A ladder of bounds on the lowest ¹A₁, ³A₁ and ³B₂ levels of BH₃⁶⁺ (60° rhombus, R = 1.25 bohr)

Two electrons move in the continuum around fixed nuclei: B, H(1), H(2) and H(3) go round a rhombus of side R, whose angle at B is 60°, where R = 1.25. In atomic units Ĥ = h₁ + h₂ + 1/r₁₂, with h = −∇²/2 − 5/r_B − 1/r_H(1) − 1/r_H(2) − 1/r_H(3). Energies omit the nuclear repulsion, 3·1/1.25 + 2·5/1.25 + 5/2.165 ≈ 12.709. The point group is C2v, with B at (0, 0, 0.54), H(1) at (0, 0.63, −0.54), H(2) at (0, 0, −1.62) and H(3) at (0, −0.63, −0.54). In each of the sectors ¹A₁ (totally symmetric), ³A₁ and ³B₂ (transforming like y), the levels are E₀ ≤ E₁ ≤ …, with each multiplet counted once. Enclose E₀.

Bounds are rounded outwards (lower ones and ρ down, upper ones up). Percentage gaps come from the printed numbers.

The simplest bound unites the centres. With the hydrogen-like g_A = −∇²/2 − 8/r_A, h = (5/8)g_B + (1/8)g_H(1) + (1/8)g_H(2) + (1/8)g_H(3), so dropping the repulsion and filling each g's shells gives at least −64 for singlets (1s²) and −40 for triplets (1s 2s). The states of h below −2.28 are counted by the eigenvalues above 1 of its Birman–Schwinger kernel. Expanding that in 1540 Sturmians, with a bound on the rest, shows that eigenvalue number 16 is at most 0.968, so there are only 15: 8×a₁ + 3×b₂ + 3×b₁ + a₂. Gaussian orbitals |i⟩ approximate those, and 6×a₁ + 2×b₂ + 2×b₁ + a₂ more, marked °, allow for correlation. Bounds on their residuals prove h ≥ Σ eᵢ|i⟩⟨i| − 2.28(1 − P), where P projects on all 26. These are the main ones used below, with their radius about the centre of charge, their mean inverse distance from each kind of centre (which shows where they sit) and their e:

orbital | √⟨r²⟩ | ⟨1/r_B⟩ | ⟨1/r_H(1)⟩ | ⟨1/r_H(2)⟩ | e
1a₁ | 0.635 | 5.00 | 0.81 | 0.46 | −14.573
2a₁ | 0.907 | 1.18 | 1.30 | 0.75 | −6.165
1b₂ | 1.07 | 1.23 | 0.95 | 0.51 | −5.255
3a₁ | 1.4 | 1.32 | 0.58 | 0.38 | −4.600
4a₁ | 1.5 | 0.82 | 0.87 | 1.27 | −3.998
2b₂ | 1.4 | 0.84 | 1.00 | 0.64 | −3.595
5a₁ | 1.9 | 0.67 | 0.67 | 0.49 | −2.981
3b₂ | 2.2 | 0.62 | 0.54 | 0.38 | −2.658
4b₂° | 1.3 | 1.50 | 1.21 | 0.58 | −1.678

¹A₁ has 14·15/2 (a₁⊗a₁) + 5·6/2 (b₂⊗b₂) + 5·6/2 (b₁⊗b₁) + 2·3/2 (a₂⊗a₂) = 138 configurations. ³A₁ has 14·13/2 (a₁⊗a₁) + 5·4/2 (b₂⊗b₂) + 5·4/2 (b₁⊗b₁) + 2·1/2 (a₂⊗a₂) = 112 configurations. ³B₂ has 14·5 (a₁⊗b₂) + 5·2 (b₁⊗a₂) = 80 configurations. Without repulsion a configuration has its bare energy, the sum of its e. A state with an electron outside P is only known to lie above −14.573 − 2.28 = −16.853, a ceiling on every bound from these orbitals. Bazley's projection restores part of the repulsion: by Cauchy–Schwarz, 1/r₁₂ is at least the operator that is (Q r₁₂ Q)⁻¹ on a set Q of configurations and 0 elsewhere, so that replacement lowers every level.

Alone in Q, a configuration is lifted by 1/⟨r₁₂⟩, which is less than its true ⟨1/r₁₂⟩, while the others stay at their bare energies. The lowest few are:

sector | configuration | bare | ⟨r₁₂⟩ | bare + 1/⟨r₁₂⟩ | ⟨1/r₁₂⟩
¹A₁ | (1a₁)² | −14.573 − 14.573 = −29.146 | 0.4382 | −26.86 | 3.12
¹A₁ | 1a₁ 2a₁ | −14.573 − 6.165 = −20.738 | 1.136 | −19.86 | 1.17
¹A₁ | 1a₁ 3a₁ | −14.573 − 4.600 = −19.173 | 1.084 | −18.25 | 1.29
¹A₁ | 1a₁ 4a₁ | −14.573 − 3.998 = −18.571 | 1.769 | −18.01 | 0.818
³A₁ | 1a₁ 2a₁ | −14.573 − 6.165 = −20.738 | 1.172 | −19.88 | 1.00
³A₁ | 1a₁ 3a₁ | −14.573 − 4.600 = −19.173 | 1.119 | −18.28 | 1.07
³A₁ | 1a₁ 4a₁ | −14.573 − 3.998 = −18.571 | 1.786 | −18.01 | 0.722
³A₁ | 1a₁ 5a₁ | −14.573 − 2.981 = −17.554 | 1.883 | −17.02 | 0.638
³B₂ | 1a₁ 1b₂ | −14.573 − 5.255 = −19.828 | 1.075 | −18.90 | 1.12
³B₂ | 1a₁ 2b₂ | −14.573 − 3.595 = −18.168 | 1.537 | −17.52 | 0.800
³B₂ | 1a₁ 3b₂ | −14.573 − 2.658 = −17.231 | 2.086 | −16.75 | 0.598
³B₂ | 1a₁ 4b₂° | −14.573 − 1.678 = −16.251 | 1.275 | −15.47 | 1.18

With Q made of all configurations of the lowest orbitals (13 s in all), each sector's first two levels are bounded as follows:

orbitals | size of Q in ¹A₁ | E₀ ≥ | E₁ ≥ | size of Q in ³A₁ | E₀ ≥ | E₁ ≥ | size of Q in ³B₂ | E₀ ≥ | E₁ ≥
1 | 1 | −26.864 | −20.738 | 0 | −20.738 | −19.173 | 0 | −19.828 | −18.168
2 | 3 | −26.835 | −19.839 | 1 | −19.885 | −19.173 | 0 | −19.828 | −18.168
3 | 4 | −26.833 | −19.837 | 1 | −19.885 | −19.173 | 2 | −18.897 | −18.168
4 | 5 | −26.830 | −19.836 | 1 | −19.885 | −19.173 | 2 | −18.897 | −18.168
6 | 12 | −26.778 | −19.791 | 6 | −19.849 | −18.272 | 4 | −18.892 | −18.168
9 | 21 | −26.771 | −19.784 | 12 | −19.842 | −18.269 | 10 | −18.874 | −17.480
15 | 49 | −26.753 | −19.770 | 34 | −19.832 | −18.240 | 27 | −18.850 | −17.478
20 | 87 | −26.726 | −19.755 | 67 | −19.821 | −18.236 | 48 | −18.841 | −17.431
26 | 138 | −26.464 | −19.697 | 112 | −19.792 | −18.176 | 80 | −18.794 | −17.419

For a normalized ψ of K symmetrized correlated Gaussians, λ = ⟨Ĥ⟩ is an upper bound and r = (Ĥ − λ)ψ is the residual. If λ < ρ ≤ E₁, then (Ĥ − E₀)(Ĥ − ρ) ≥ 0, which gives Temple's E₀ ≥ λ − ‖r‖²/(ρ − λ). Even with half its kinetic energy, h is certified to stay above −30. So with T the electrons' kinetic energy and any s > 0, Ĥ + c ≥ (T + s)/2 for c = 60 + s/2. Dividing the product by Ĥ + c discounts the residual's short wavelengths, and gives the weighted bound E₀ ≥ λ − μ(ρ + c)/(ρ − λ) for a certified μ ≥ 2⟨r|(T + s)⁻¹|r⟩. Both norms are rounded up far enough to cover the rounding of λ.

¹A₁ has ρ = −19.697, s = 20 and c = 70:

K | λ | ‖r‖² | μ | Temple's bound | weighted bound | seconds
2 | −25.643 | 299 | 1.10 | −76.0 | −34.949 | 0.07
4 | −26.053 | 187 | 0.262 | −55.5 | −28.127 | 0.1
8 | −26.158 | 98.0 | 0.0345 | −41.4 | −26.427 | 0.3
16 | −26.1719 | 43.6 | 0.00425 | −32.91 | −26.2050 | 0.6
32 | −26.17357 | 13.2 | 0.000322 | −28.22 | −26.17608 | 1.5
64 | −26.173701 | 4.37 | 2.02×10⁻⁵ | −26.849 | −26.173858 | 4.9
128 | −26.1737088 | 2.81 | 1.90×10⁻⁶ | −26.608 | −26.1737236 | 17

In the last row ρ − λ = 6.4767088, so the weighted bound subtracts 1.90×10⁻⁶·50.303/6.4767088 ≤ 0.0000148.

³A₁ has ρ = −18.176, s = 20 and c = 70:

K | λ | ‖r‖² | μ | Temple's bound | weighted bound | seconds
4 | −19.618 | 87.9 | 0.118 | −80.6 | −23.859 | 0.1
8 | −19.717 | 66.4 | 0.0702 | −62.9 | −22.078 | 0.3
16 | −19.762 | 42.3 | 0.0247 | −46.5 | −20.570 | 0.7
32 | −19.774 | 18.7 | 0.00422 | −31.5 | −19.911 | 1.6
64 | −19.7767 | 7.86 | 0.000403 | −24.69 | −19.7898 | 4.9
128 | −19.77686 | 3.97 | 5.23×10⁻⁵ | −22.26 | −19.77856 | 16
256 | −19.776885 | 2.27 | 7.86×10⁻⁶ | −21.20 | −19.777140 | 59

In the last row ρ − λ = 1.600885, so the weighted bound subtracts 7.86×10⁻⁶·51.824/1.600885 ≤ 0.000255.

³B₂ has ρ = −17.419, s = 20 and c = 70:

K | λ | ‖r‖² | μ | Temple's bound | weighted bound | seconds
4 | −18.598 | 127 | 0.237 | −126.4 | −29.168 | 0.1
8 | −18.727 | 63.3 | 0.0632 | −67.2 | −21.268 | 0.3
16 | −18.764 | 38.0 | 0.0153 | −47.1 | −19.363 | 0.8
32 | −18.7717 | 16.0 | 0.00230 | −30.6 | −18.8612 | 1.7
64 | −18.7727 | 7.40 | 0.000271 | −24.24 | −18.7833 | 4.9
128 | −18.77285 | 3.03 | 3.91×10⁻⁵ | −21.02 | −18.77437 | 16
256 | −18.772867 | 2.58 | 1.09×10⁻⁵ | −20.68 | −18.773291 | 61

In the last row ρ − λ = 1.353867, so the weighted bound subtracts 1.09×10⁻⁵·52.581/1.353867 ≤ 0.000424.

Here are the lower bounds together. In brackets is each one's gap to the best upper bound, relative to the ionization energy (the ion's ground energy, from a separate trial function, less this level's upper bound: −14.569 + 26.173 = 11.604 for ¹A₁, −14.569 + 19.776 = 5.207 for ³A₁, −14.569 + 18.772 = 4.203 for ³B₂).

method | ¹A₁ | ³A₁ | ³B₂
united centres | −64 (326%) | −40 (388%) | −40 (505%)
bare | −29.146 (26%) | −20.738 (18%) | −19.828 (25%)
Bazley, one configuration | −26.864 (5.9%) | −19.885 (2.1%) | −18.898 (3.0%)
Bazley, 26 orbitals | −26.464 (2.5%) | −19.792 (0.29%) | −18.794 (0.50%)
Temple | −26.608 (3.7%) | −21.20 (27%) | −20.68 (45%)
weighted | −26.1737236 (0.00013%) | −19.777140 (0.0049%) | −18.773291 (0.010%)
E₀ ∈ | [−26.1737236, −26.1737088] | [−19.777140, −19.776885] | [−18.773291, −18.772867]

³A₁ − ¹A₁ is in [6.3965688, 6.3968386], and the first row whose bound on ³A₁ proves that order is "bare". ³B₂ − ¹A₁ is in [7.4004178, 7.4008566], and the first row whose bound on ³B₂ proves that order is "bare". Adding at least 12.709 for the centres puts ¹A₁ above −13.465, at least 8.507 above separated ground-state B³⁺ + H⁺ + H⁺ + H⁺ (at most −(5 − 5/16)² ≤ −21.972, by a screened 1s² trial function). Adding at least 12.709 for the centres puts ³A₁ above −7.069, at least 5.931 above separated ground-state B⁴⁺ + H + H⁺ + H⁺ (−25/2 − 1/2 = −13). The lowest triplet is ³A₁, as the same methods give ³B₂ ≥ −18.773291, ³B₁ ≥ −18.513 and at least −16.853 in every other sector. The last trial functions have these means, which are not bounds (Σ runs over the electrons, and equivalent centres are averaged):

state | kinetic energy | r₁₂ | 1/r₁₂ | Σ1/r_B | Σ1/r_H(1) | Σ1/r_H(2)
¹A₁ | 21.972 | 0.484 | 2.808 | 9.358 | 1.617 | 0.930
³A₁ | 14.942 | 1.28 | 0.908 | 6.024 | 2.113 | 1.280
³B₂ | 14.983 | 1.21 | 0.983 | 6.026 | 1.803 | 1.004